The order of the low levels of Be₂H⁷⁺ (equilateral triangle, R = 0.5 bohr)

Two electrons move in the continuum around fixed nuclei: Be(1), Be(2) and H form an equilateral triangle of side R, where R = 0.5. In atomic units Ĥ = h₁ + h₂ + 1/r₁₂, with h = −∇²/2 − 4/r_Be(1) − 4/r_Be(2) − 1/r_H. Energies omit the nuclear repulsion, 2·4/0.5 + 16/0.5 = 48. The point group is C2v, with Be(1) at (0, 0.25, −0.05), Be(2) at (0, −0.25, −0.05) and H at (0, 0, 0.38). Levels are numbered 1¹A₁, 2¹A₁, … in each sector. How much of their order can be proved?

Bounds are rounded outwards (lower ones down, upper ones up). Gaps come from the printed numbers.

The states of h below −1.94 are counted by the eigenvalues above 1 of its Birman–Schwinger kernel. Expanding that in 1950 Sturmians, with a bound on the rest, shows that eigenvalue number 31 is at most 0.94, so there are only 30: 13×a₁ + 7×b₂ + 7×b₁ + 3×a₂. Gaussian orbitals |i⟩ approximate those, and 4×a₁ + 2×b₂ + a₂ + 2×b₁ more allow for correlation. Bounds on their residuals prove h ≥ Σ eᵢ|i⟩⟨i| − 1.94(1 − P), where P projects on all 39. These are the main ones used below, with their radius about the centre of charge, their mean inverse distance from each kind of centre (which shows where they sit) and their e:

orbital | √⟨r²⟩ | ⟨1/r_Be(1)⟩ | ⟨1/r_H⟩ | e
1a₁ | 0.381 | 3.42 | 2.21 | −19.788
1b₂ | 0.530 | 3.02 | 1.73 | −12.391
2a₁ | 0.713 | 1.69 | 2.25 | −8.873
1b₁ | 0.754 | 1.62 | 1.46 | −8.264
3a₁ | 1.1 | 1.31 | 1.10 | −6.861
2b₂ | 1.4 | 1.12 | 0.93 | −4.956
4a₁ | 1.2 | 1.14 | 1.09 | −4.795
3b₂ | 1.2 | 1.03 | 0.99 | −4.584
1a₂ | 1.2 | 1.01 | 0.93 | −4.515
5a₁ | 1.3 | 0.92 | 0.96 | −4.321
2b₁ | 1.3 | 0.91 | 0.95 | −4.304
6a₁ | 1.6 | 0.82 | 0.95 | −4.093

Without repulsion a configuration has its bare energy, the sum of its e. A state with an electron outside P is only known to lie above −19.788 − 1.94 = −21.728, a ceiling on every bound from these orbitals. Bazley's projection restores part of the repulsion: by Cauchy–Schwarz, 1/r₁₂ is at least the operator that is (Q r₁₂ Q)⁻¹ on a set Q of configurations and 0 elsewhere, so that replacement lowers every level. Here Q holds all 1521 products, and the true Ĥ in the same space gives upper bounds (29 s). Each gap is relative to the level's distance below the one-electron ion at −19.784.

level | leading configuration (uncertified) | its bare energy | lower | upper | gap
1¹A₁ | (1a₁)² over 99% | −19.788 − 19.788 = −39.576 | −37.157 | −36.984 | 1.0%
1³B₂ | 1a₁ 1b₂ over 99% | −19.788 − 12.391 = −32.179 | −30.591 | −30.552 | 0.36%
1¹B₂ | 1a₁ 1b₂ 98% | −19.788 − 12.391 = −32.179 | −29.722 | −29.482 | 2.5%
1³A₁ | 1a₁ 2a₁ over 99% | −19.788 − 8.873 = −28.661 | −27.256 | −27.224 | 0.43%
2¹A₁ | 1a₁ 2a₁ 98% | −19.788 − 8.873 = −28.661 | −26.976 | −26.879 | 1.4%
1³B₁ | 1a₁ 1b₁ 99% | −19.788 − 8.264 = −28.052 | −26.687 | −26.659 | 0.41%
1¹B₁ | 1a₁ 1b₁ 98% | −19.788 − 8.264 = −28.052 | −26.457 | −26.374 | 1.3%
2³A₁ | 1a₁ 3a₁ 99% | −19.788 − 6.861 = −26.649 | −25.588 | −25.568 | 0.35%
3¹A₁ | 1a₁ 3a₁ 98% | −19.788 − 6.861 = −26.649 | −25.441 | −25.373 | 1.2%
2³B₂ | 1a₁ 2b₂ 98% | −19.788 − 4.956 = −24.744 | −23.883 | −23.853 | 0.74%
2¹B₂ | 1a₁ 2b₂ 96% | −19.788 − 4.956 = −24.744 | −23.805 | −23.733 | 1.8%
4¹A₁ | 1a₁ 4a₁ 91% | −19.788 − 4.795 = −24.583 | −23.624 | −23.573 | 1.3%
3³A₁ | 1a₁ 4a₁ 97% | −19.788 − 4.795 = −24.583 | −23.608 | −23.560 | 1.3%
3³B₂ | 1a₁ 3b₂ 97% | −19.788 − 4.584 = −24.372 | −23.462 | −23.422 | 1.1%
3¹B₂ | 1a₁ 3b₂ 97% | −19.788 − 4.584 = −24.372 | −23.449 | −23.401 | 1.3%
1³A₂ | 1a₁ 1a₂ 98% | −19.788 − 4.515 = −24.303 | −23.402 | −23.363 | 1.1%
1¹A₂ | 1a₁ 1a₂ 97% | −19.788 − 4.515 = −24.303 | −23.392 | −23.346 | 1.3%
4³A₁ | 1a₁ 5a₁ 97% | −19.788 − 4.321 = −24.109 | −23.255 | −23.222 | 0.96%
5¹A₁ | 1a₁ 5a₁ 97% | −19.788 − 4.321 = −24.109 | −23.249 | −23.212 | 1.1%
2³B₁ | 1a₁ 2b₁ 98% | −19.788 − 4.304 = −24.092 | −23.244 | −23.212 | 0.93%
2¹B₁ | 1a₁ 2b₁ 97% | −19.788 − 4.304 = −24.092 | −23.237 | −23.201 | 1.1%
5³A₁ | 1a₁ 6a₁ 97% | −19.788 − 4.093 = −23.881 | −23.147 | −23.124 | 0.69%

The same calculation puts every other level at −23.093 or above, so exactly 11·1 + 11·3 = 44 states lie lower, counting each level's spin and spatial degeneracy. The proved order is 1¹A₁ < 1³B₂ < 1¹B₂ < 1³A₁ < 2¹A₁ < 1³B₁ < 1¹B₁ < 2³A₁ < 3¹A₁ < 2³B₂ < 2¹B₂ < {4¹A₁, 3³A₁} < {3³B₂, 3¹B₂, 1³A₂, 1¹A₂} < {4³A₁, 5¹A₁, 2³B₁, 2¹B₁} < 5³A₁, with chains of overlapping enclosures in braces. Within braces, 3³B₂ lies below 1³A₂ and 1¹A₂; 3¹B₂ lies below 1¹A₂.

Separate Temple–Lehmann bounds with correlated Gaussians narrow 1¹A₁ to [−36.9923006, −36.9922903], 1³B₂ to [−30.5551728, −30.5551349], 1¹B₂ to [−29.4996944, −29.4996423], 2¹A₁ to [−26.88740, −26.88664] and 3¹A₁ to [−25.38232, −25.38157].

Where one configuration makes up at least half of both a triplet and a singlet of the same symmetry, the best of these enclosures test Hund's rule. The means are those of the pure configuration in each spin:

configuration | levels | ⟨r₁₂⟩ | ⟨1/r₁₂⟩ | singlet − triplet | lower level
1a₁ 1b₂ | 1³B₂, 1¹B₂ | 0.702, 0.484 | 1.64, 2.83 | [1.0554405, 1.0555305] | triplet
1a₁ 2a₁ | 1³A₁, 2¹A₁ | 0.800, 0.698 | 1.46, 1.88 | [0.33660, 0.36936] | triplet
1a₁ 1b₁ | 1³B₁, 1¹B₁ | 0.824, 0.735 | 1.42, 1.77 | [0.202, 0.313] | triplet
1a₁ 3a₁ | 2³A₁, 3¹A₁ | 1.05, 1.03 | 1.10, 1.33 | [0.18568, 0.20643] | triplet
1a₁ 2b₂ | 2³B₂, 2¹B₂ | 1.32, 1.31 | 0.915, 1.04 | [0.048, 0.150] | triplet
1a₁ 4a₁ | 3³A₁, 4¹A₁ | 1.13, 1.12 | 1.06, 1.13 | [−0.064, 0.035] | undecided
1a₁ 3b₂ | 3³B₂, 3¹B₂ | 1.21, 1.21 | 0.983, 1.03 | [−0.027, 0.061] | undecided
1a₁ 1a₂ | 1³A₂, 1¹A₂ | 1.22, 1.21 | 0.976, 1.01 | [−0.029, 0.056] | undecided
1a₁ 5a₁ | 4³A₁, 5¹A₁ | 1.27, 1.27 | 0.919, 0.941 | [−0.027, 0.043] | undecided
1a₁ 2b₁ | 2³B₁, 2¹B₁ | 1.28, 1.28 | 0.911, 0.931 | [−0.025, 0.043] | undecided